Weighted clusters for the transverse-field Ising antiferromagnet on the J₁–J₂ simple cubic lattice, J = (1, 0.5), h = 6

Spins 1/2 with Pauli matrices X, Y, Z sit on the infinite J₁–J₂ simple cubic lattice. Its 3D cell has one site (A), and A(1,0,0) is A shifted by (1,0,0) cells. Each cell's nine bonds form two symmetry classes:
class 1, J₁ = 1: A–A(1,0,0), A–A(0,1,0), A–A(0,0,1) (first neighbours, making a connected net)
class 2, J₂ = 0.5: A–A(1,1,0), A–A(1,−1,0), A–A(1,0,1), A–A(1,0,−1), A–A(0,1,1), A–A(0,1,−1) (second neighbours, making separate nets)
H = Σ J ZᵢZⱼ − h Σ Xᵢ counts each bond once, with h = 6. Bound the ground-state energy per site, e.

Bounds are rounded outwards (lower ones down, upper ones up), and a tiny safety margin can shift even round values. Unless stated otherwise, gaps and percentages come from the printed numbers.

Let z₁, z₂ be the means of ⟨ZZ⟩ over each class and x that of ⟨X⟩ over the sites. Then e = 3z₁ + 3z₂ − 6x. A site's X term anticommutes with its half of its bonds, of norm 6. Their squares add, so e ≥ −√(6² + 6²) ≥ −8.4853.

Any state bounds e from above. These repeat a unit along the given cell vectors, perhaps with commuting or disjoint gates on top, so that interval arithmetic can evaluate them on the infinite lattice.
optimized unit | repeated by | e ≤
one unentangled spin | (1,0,0) (0,1,0) (0,0,1) | −6 + 10⁻⁶
one spin with 9 commuting gates exp(−iθSᶻSᶻ), one a bond, in local axes | (1,0,0) (0,1,0) (0,0,1) | −6.1356
one 16-site cluster | (2,−1,2) (1,2,0) (1,−1,−2) | −6.0774
one 16-site cluster joined by four 4-site gates | (2,−2,0) (1,1,2) (1,1,−2) | −6.1084

For Anderson's cluster bound, spread one cell's total couplings, 3 for z₁, 3 for z₂ and −6 for x, over the matching terms in a cluster, to make an operator W. Averaged over its symmetry copies, ⟨W⟩ = e in the ground state, so e ≥ λ for its lowest eigenvalue λ. The weights can be tuned, and other terms added with weights that cancel over equivalent places, since neither changes that average. These are six of 50 clusters tried with tuned weights, each the best trade-off of bound and simplicity in its size range, except V, picked as a weaker contrast:
I, a triangle with two of its 32 neighbours: A, A(1,0,0), A(0,0,−1), A(0,1,0), A(0,−1,0)
II, a tetrahedron with three of its 37 neighbours: A, A(1,0,0), A(0,−1,0), A(0,0,−1), A(1,−1,0), A(1,0,−1), A(0,−1,−1)
III, a class-2 tetrahedron with four of its 40 neighbours: A, A(1,1,0), A(1,0,−1), A(0,1,−1), A(1,0,0), A(0,1,0), A(0,0,−1), A(1,1,−1)
IV, a tetrahedron with seven of its 37 neighbours: A, A(1,0,0), A(0,−1,0), A(0,0,−1), A(1,−1,−1), A(1,−1,0), A(1,0,−1), A(0,−1,−1), A(−1,0,0), A(0,1,0), A(0,0,1)
V, a class-2 square with seven of its 43 neighbours: A, A(1,1,0), A(2,0,0), A(1,−1,0), A(1,0,0), A(1,0,1), A(1,0,−1), A(0,1,0), A(0,−1,0), A(2,1,0), A(2,−1,0)
VI, a triangle with ten of its 32 neighbours: A, A(1,0,0), A(0,0,−1), A(1,0,−1), A(−1,0,1), A(−1,0,0), A(0,0,1), A(0,1,0), A(0,−1,0), A(1,1,0), A(1,−1,0), A(0,1,−1), A(0,−1,−1)

The table has certified lower bounds on e, with the number of free weights in brackets. The gap is from a row's best bound to the best trial state's energy, relative to that energy's magnitude, 6.1356.
cluster | sites | bonds by class | equal weights | tuned weights | added pair terms | added three-site terms | gap | seconds
I | 5 | 4+5 | −6.5308 | −6.4974 (4) | −6.4332 (8) | −6.4332 (17) | 4.9% | 0.1
II | 7 | 9+9 | −6.3890 | −6.3581 (5) | −6.3314 (11) | −6.3309 (50) | 3.2% | 0.5
III | 8 | 12+12 | −6.3309 | none free | none free | none free | 3.2% | 0.2
IV | 11 | 15+21 | −6.3191 | −6.2685 (12) | −6.2330 (34) | −6.2322 (193) | 1.6% | 46
V | 11 | 14+16 | −6.4011 | −6.2994 (7) | −6.2312 (21) | −6.2292 (93) | 1.5% | 15
VI | 13 | 18+24 | −6.3353 | −6.2401 (21) | −6.1926 (78) | not run | 0.93% | 39
On VI, tuned weights close 48% of the gap from −6.3353 and added pair terms 24%.

Number the sites of IV from 1 to 11. Each row's terms share its weight evenly.
for | terms | equal weight | mean in a ground state of that W | tuned weight
z₁ | 1–2, 1–3, 1–4 | 0.6 | −0.082 | 1.269
z₁ | 1–9, 1–10, 1–11 | 0.6 | −0.109 | 0.736
z₁ | 2–6, 2–7, 3–6, 3–8, 4–7, 4–8 | 1.2 | −0.119 | 0.839
z₁ | 5–6, 5–7, 5–8 | 0.6 | −0.114 | 0.156
z₂ | 1–6, 1–7, 1–8 | 3/7 | −0.079 | 0.926
z₂ | 2–3, 2–4, 3–4 | 3/7 | −0.071 | 0.724
z₂ | 2–5, 3–5, 4–5 | 3/7 | −0.064 | 0.354
z₂ | 2–10, 2–11, 3–9, 3–11, 4–9, 4–10 | 6/7 | −0.090 | 0.623
z₂ | 6–7, 6–8, 7–8 | 3/7 | −0.064 | 0.299
z₂ | 9–10, 9–11, 10–11 | 3/7 | −0.080 | 0.074
x | 1 | −6/11 | 0.946 | −2.548
x | 2, 3, 4 | −18/11 | 0.954 | −2.613
x | 5 | −6/11 | 0.963 | −0.011
x | 6, 7, 8 | −18/11 | 0.960 | −0.828
x | 9, 10, 11 | −18/11 | 0.972 | 0
Equal weights let x be 0.946 on site 1 but 0.972 on the equivalent site 9. Tuning gives these two terms the weights −2.5 and 0, and both means become 0.965 in a mixture of the tuned W's lowest states. With these rounded weights, interval Cholesky factorization proves W ≥ −6.2690, so e ≥ −6.2690. The table's −6.2685 comes from a separate certificate, with the weights tuned to seven decimals.

That optimum still tells apart operators that the lattice makes equivalent. Added terms equalize the sets (a), (b) and (c) in turn, each the best of up to four tried, using ten of the 22 further free weights.
set | added terms | mean just before its turn | weight
(a) | Y₁Y₂, Y₁Y₃, Y₁Y₄ | 0.105 | 2.247
(a) | Y₁Y₁₀, Y₁Y₁₁, Y₁Y₉ | 0.085 | −0.802
(a) | Y₃Y₆, Y₄Y₇, Y₂Y₆, Y₂Y₇, Y₃Y₈, Y₄Y₈ | 0.084 | −1.22
(a) | Y₅Y₆, Y₅Y₇, Y₅Y₈ | 0.110 | −0.225
(b) | Y₁Y₆, Y₁Y₇, Y₁Y₈ | 0.082 | −0.102
(b) | Y₂Y₃, Y₃Y₄, Y₂Y₄ | 0.093 | 0.4
(b) | Y₃Y₅, Y₄Y₅, Y₂Y₅ | 0.089 | 0.236
(b) | Y₃Y₁₁, Y₄Y₁₀, Y₃Y₉, Y₄Y₉, Y₂Y₁₀, Y₂Y₁₁ | 0.067 | −0.865
(b) | Y₆Y₇, Y₆Y₈, Y₇Y₈ | 0.117 | 0.275
(b) | Y₉Y₁₀, Y₉Y₁₁, Y₁₀Y₁₁ | 0.111 | 0.056
(c) | Y₁Y₅ | −0.063 | −0.051
(c) | Y₃Y₇, Y₄Y₆, Y₂Y₈ | −0.067 | −0.056
(c) | Y₈Y₉, Y₇Y₁₀, Y₆Y₁₁ | 0.075 | 0.107
The 15 earlier weights are now 3.557, 0.02, −0.327, −0.25, 0.857, 1.452, 0.364, −0.06, 0.384, 0.003, −2.723, −2.833, −0.06, −0.324, −0.06. With this rounding, W ≥ −6.2342, so e ≥ −6.2342, a gain of 0.0348. With unrounded weights, the three steps bring 52%, 18% and 30% of the gain. The table's −6.2330 comes from a separate certificate, with all 34 free weights tuned to seven decimals.

The best lower bound is the table's entry for VI with added pair terms, whose certificate isn't printed. So −6.1926 ≤ e ≤ −6.1356, which is 0.1356 to 0.1926 below the unentangled state's −6.
uncertified mean | optimum of cluster VI | best trial state | difference × coefficient in e
z₁ | −0.0642 | −0.0562 | 0.0240
z₂ | −0.0590 | −0.0220 | 0.1110
x | 0.9705 | 0.9835 | −0.0780
The last column adds up to 0.0570, which is cluster VI's gap.

Retuning cluster IV, without added terms, at other values of h gives these bounds, beside its uncertified means:
h | e ≥ | z₁ | z₂ | x
0 | −2.0001 | −0.33 | −0.33 | 0.00
2 | −2.6444 | −0.20 | −0.20 | 0.72
4 | −4.3684 | −0.11 | −0.11 | 0.93
8 | −8.2131 | −0.06 | −0.07 | 0.98
10 | −10.1770 | −0.05 | −0.06 | 0.99
14 | −14.1325 | −0.04 | −0.05 | 0.99
Used as a trial state at another h, the original ground state has energy e + (−x)(h − 6), which can't be below that row's bound. Since e ≤ −6.1356, h = 4 gives x ≥ (−4.3684 + 6.1356)/2 ≥ 0.883.